Temple and Schur bounds for Ni₂Cu₂ as a square with coupled diagonals

Sites 1, 3 are Ni²⁺ (s = 1); sites 2, 4 are Cu²⁺ (s = 1/2). H = Σ J Sᵢ·Sⱼ over 6 bonds (model values, cm⁻¹):
J = 80 on 1–2
J = 60 on 1–4, 2–3, 3–4
J = 12 on 1–3
J = −9 on 2–4
Bound E(S), the lowest energy of total spin S, and find the ground state's spin.

Bounds are rounded outwards (lower ones down, upper ones up), and the squared elements w and the terms of Schur's sum are rounded up. Errors and differences come from the printed numbers.

With S(…) summing spins, H is H₀ = 12 S₁·S₃ − 9 S₂·S₄ + 60 S(1,3)·S(2,4) plus V = 20 S₁·S₂. If S(1,3) and S(2,4) have spins a and b, H₀ has Kambe's levels ε = −24 a(a+1) − 34.5 b(b+1) + 30 S(S+1) − 17.25. Also 20 S₁·S₂ ≥ −20×(1/2)×(1 + 1) = −20.

By Weyl, a sector's nth level is at least its nth ε − 20; ρ is this bound for n = 2. Its first Kambe state has ⟨H⟩ = η ≥ E, where each bond of V adds J × projection factors × the dot product of the groups it joins. V's squared elements w to other states follow from 6j symbols, and only nonzero ones are listed. Temple gives E ≥ η − Σw/(ρ − η) if η < ρ. The Schur complement gives E ≥ L if L < ρ and Σ w/(ε − 20 − L) ≤ η − L.

S = 1, 4 multiplets: (a, b) = (2, 1) at ε = −170.25, (1, 1) at −74.25, (0, 1) at −26.25, (1, 0) at −5.25.
  η = −170.25 + 20×(1/2)×(1/2)×(−3) = −185.25, and ρ = −94.25.
  To (1, 1) at −74.25: w = 20²×5/48 < 41.67
  To (1, 0) at −5.25: w = 20²×5/24 < 83.34
  Temple: E ≥ −185.25 − 125.01/91 ≥ −186.624.
  Schur: L = −186.221 works, as 41.67/91.971 + 83.34/160.971 ≤ 0.4531 + 0.5178 = 0.9709 ≤ 0.971.

S = 0, 2 multiplets: (a, b) = (1, 1) at ε = −134.25, (0, 0) at −17.25.
  η = −134.25 + 20×(1/2)×(1/2)×(−2) = −144.25, and ρ = −37.25.
  To (0, 0) at −17.25: w = 20²×1/2 = 200
  Temple: E ≥ −144.25 − 200/107 ≥ −146.120.
  Schur: L = −146.088 works, as 200/108.838 ≤ 1.8376 ≤ 1.838.

Diagonalization certifies −186.0604 ≤ E(1) ≤ −186.0603. Errors from that upper end, relative to η − E ≈ −185.25 + 186.0603 = 0.8103, with Schur and Ritz keeping the lowest Kambe states exactly:
  Weyl: ≥ −190.25 (517%)
  Temple: ≥ −186.624 (70%)
  1 state: ≥ −186.221 (20%), ≤ −185.25 (100%)
  2 states: ≥ −186.116 (6.9%), ≤ −185.641 (52%)
  3 states: ≥ −186.113 (6.5%), ≤ −185.644 (51%)
Second-order perturbation theory, −185.25 − 41.67/96 − 83.34/165 ≈ −186.189, is too low by 16% of η − E.

For other spins Weyl gives E(2) ≥ −70.25 from (2, 1), E(3) ≥ 109.75 from (2, 1). So S = 1 is lowest, by between −146.088 + 186.0603 = 39.9723 and −144.25 + 186.0604 = 41.8104 cm⁻¹.